Ground-state bootstrap of a triangle of double wells

On the whole of ℝ³, with ħ = 1, H = ½(p_x² + p_y² + p_z²) + V and
  V = −(x² + y² + z²) + (x⁴ + y⁴ + z⁴) − 0.5(xy + xz + yz).
Bound the ground energy E₀ on both sides.

Bounds, including derived ones, are rounded outwards (lower ones down, upper ones up). Widths, growth factors and percentages come from the printed numbers, and keep two significant digits.

Expanded, V = x⁴ + y⁴ + z⁴ − x² − 0.5xy − 0.5xz − y² − 0.5yz − z². The ground state is invariant under (x, y, z) → (−x, −y, −z), (y, z) → (z, y) and (x, y) → (y, x). The partial derivatives of V are
  V_x = 4x³ − 2x − 0.5y − 0.5z
  V_y = 4y³ − 0.5x − 2y − 0.5z
  V_z = 4z³ − 0.5x − 0.5y − 2z
Stationarity, ⟨[H, O]⟩ = 0, gives
  O = xp_x: ⟨p_x²⟩ = 4⟨x⁴⟩ − 2⟨x²⟩ − 0.5⟨xy⟩ − 0.5⟨xz⟩
So E₀ = ⟨ε⟩, with ε = 3x⁴ + 3y⁴ + 3z⁴ − 2x² − xy − xz − 2y² − yz − 2z².

Every state has ⟨O†O⟩ ≥ 0, and the ground state also has ⟨O†[H, O]⟩ ≥ 0, as O cannot lower its energy. For O = ∂_x + W, with a polynomial W, these are ⟨P⟩ ≥ 0 and ⟨N⟩ ≥ 0, where
  P = xV_x + W² − W_x, N = ½V_xx − 2WV_x + 0.5|∇W|², and likewise in the other variables.

From below:
  O = ∂_x + x − 0.3y − 0.3z: P₁ = 4x⁴ − x² − 1.1xy − 1.1xz + 0.09y² + 0.18yz + 0.09z² − 1
  O = ∂_y − 0.3x + y − 0.3z: P₂ = 4y⁴ + 0.09x² − 1.1xy + 0.18xz − y² − 1.1yz + 0.09z² − 1
  O = ∂_z − 0.3x − 0.3y + z: P₃ = 4z⁴ + 0.09x² + 0.18xy − 1.1xz + 0.09y² − 1.1yz − z² − 1
  ε − 0.5P₁ − 0.5P₂ − 0.5P₃ = x⁴ + y⁴ + z⁴ − 1.59x² + 0.01xy + 0.01xz − 1.59y² + 0.01yz − 1.59z² + 1.5
This equals −0.47 + vᵀGv, where the positive pivots of G's Gaussian elimination show that it is a sum of squares:
  v = (z², yz, y², xz, xy, x², 1), G = [1, 0, −0.01, 0, −0.003, −0.01, −0.795; 0, 0.02, 0, 0.003, 0.003, −0.003, 0.005; −0.01, 0, 1, −0.003, 0, −0.01, −0.795; 0, 0.003, −0.003, 0.02, 0.003, 0, 0.005; −0.003, 0.003, 0, 0.003, 0.02, 0, 0.005; −0.01, −0.003, −0.01, 0, 0, 1, −0.795; −0.795, 0.005, −0.795, 0.005, 0.005, −0.795, 1.97], pivots ≈ 1.0, 0.020, 1.0, 0.020, 0.019, 1.0, 0.034
Hence E₀ ≥ −0.47.

From above:
  O = ∂_x + 2.7x − 0.1y − 0.1z: N₄ = −21.6x⁴ + 0.8x³y + 0.8x³z + 16.8x² + 2.3xy + 2.3xz − 0.1y² − 0.2yz − 0.1z² + 2.655
  O = ∂_y − 0.1x + 2.7y − 0.1z: N₅ = 0.8xy³ − 21.6y⁴ + 0.8y³z − 0.1x² + 2.3xy − 0.2xz + 16.8y² + 2.3yz − 0.1z² + 2.655
  O = ∂_z − 0.1x − 0.1y + 2.7z: N₆ = 0.8xz³ + 0.8yz³ − 21.6z⁴ − 0.1x² − 0.2xy + 2.3xz − 0.1y² + 2.3yz + 16.8z² + 2.655
  −ε − 0.16N₄ − 0.16N₅ − 0.16N₆ = 0.456x⁴ − 0.128x³y − 0.128x³z − 0.128xy³ − 0.128xz³ + 0.456y⁴ − 0.128y³z − 0.128yz³ + 0.456z⁴ − 0.656x² + 0.296xy + 0.296xz − 0.656y² + 0.296yz − 0.656z² − 1.2744
This equals −2.1 + vᵀGv:
  v = (z², yz, y², xz, xy, x², 1), G = [0.456, −0.064, −0.023, −0.064, −0.0412, −0.023, −0.328; −0.064, 0.046, −0.064, 0.0412, 0.0412, −0.0412, 0.148; −0.023, −0.064, 0.456, −0.0412, −0.064, −0.023, −0.328; −0.064, 0.0412, −0.0412, 0.046, 0.0412, −0.064, 0.148; −0.0412, 0.0412, −0.064, 0.0412, 0.046, −0.064, 0.148; −0.023, −0.0412, −0.023, −0.064, −0.064, 0.456, −0.328; −0.328, 0.148, −0.328, 0.148, 0.148, −0.328, 0.8256], pivots ≈ 0.46, 0.037, 0.33, 0.0084, 0.0058, 0.28, 0.030
Hence E₀ ≤ 2.1.

Give weight 1 to x, y and z and weight 2 to each momentum. Both conditions, for all O up to a total weight, and stationarity, for products of two such O, form a semidefinite program in the moments. Its least and greatest ⟨H⟩ bound E₀, and its duals are checked exactly. The width between the bounds is relative to the zero-point energy, E₀ − min V ≈ 2.65.

constraints | free moments | lower | upper | width | seconds
⟨V⟩ with position moments only | 6 | −1.6876 | none | — | 0.02
weight 2, without ⟨O†[H, O]⟩ ≥ 0 | 6 | −0.38 | none | — | 0.02
weight 2 (13 operators) | 6 | −0.38 | 2.03 | 0.91 | 0.04
weight 3 (32 operators) | 15 | 0.932 | 1.27 | 0.13 | 0.09
weight 4 (71 operators) | 29 | 0.96194 | 0.984 | 0.0083 | 0.4
weight 5 (140 operators) | 54 | 0.9622073 | 0.962291 | 3.2×10⁻⁵ | 2
weight 6 (259 operators) | 92 | 0.96220923 | 0.96220993 | 2.6×10⁻⁷ | 20

Trial states give E₀ ≤ 1.014 (Hartree product) and E₀ ≤ 0.96220930 (24 oscillator states a variable). The bootstrap's upper bound passes the first at weight 4.

With constraints left out at weight 5, each bound's distance from the opposite end of the best interval, [0.96220923, 0.96220930], grows by the factor in brackets:

restriction | lower | upper
no O above weight 2 mixes variables | 0.9610 (×600) | 0.9700 (×95)
no O above weight 2 mixes three variables | 0.9622047 (×2.3) | 0.96232 (×1.4)
⟨O†O⟩ only without momenta | 0.9591 (×1600) | 0.974 (×140)
⟨O†[H, O]⟩ ≥ 0 only to weight 4, stationarity kept | 0.96194 (×130) | 0.984 (×270)
⟨O†O⟩ only to weight 4 | 0.962182 (×14) | 0.9670 (×59)

The same constraints bound other means. The further columns are uncertified.

mean of | certified at weight 5 | a loose optimum at weight 2, without ⟨O†[H, O]⟩ ≥ 0 | Hartree product state
x² | [0.40341, 0.40344] | 0.78 | 0.38
xy | [0.07705, 0.07711] | 0.38 | 0 within 10⁻⁴
x⁴ | [0.40154, 0.40158] | 0.60 | 0.37
p_x² | [0.72227, 0.72234] | 0.48 | 0.71

The variance of x is at least 0.403, so the dipole sum rule makes its polarizability at least 4 × 0.403² ≥ 0.649. A Gaussian with variances 0.34, 0.34 and 0.34 gives E₀ ≤ 1.124, above the best upper bound by 6.1% of the zero-point energy. The harmonic approximation min V + ½Σω, with min V ≈ −1.688 and ω ≈ 2.45, 2.74, 2.74, gives 2.277, which is provably too high.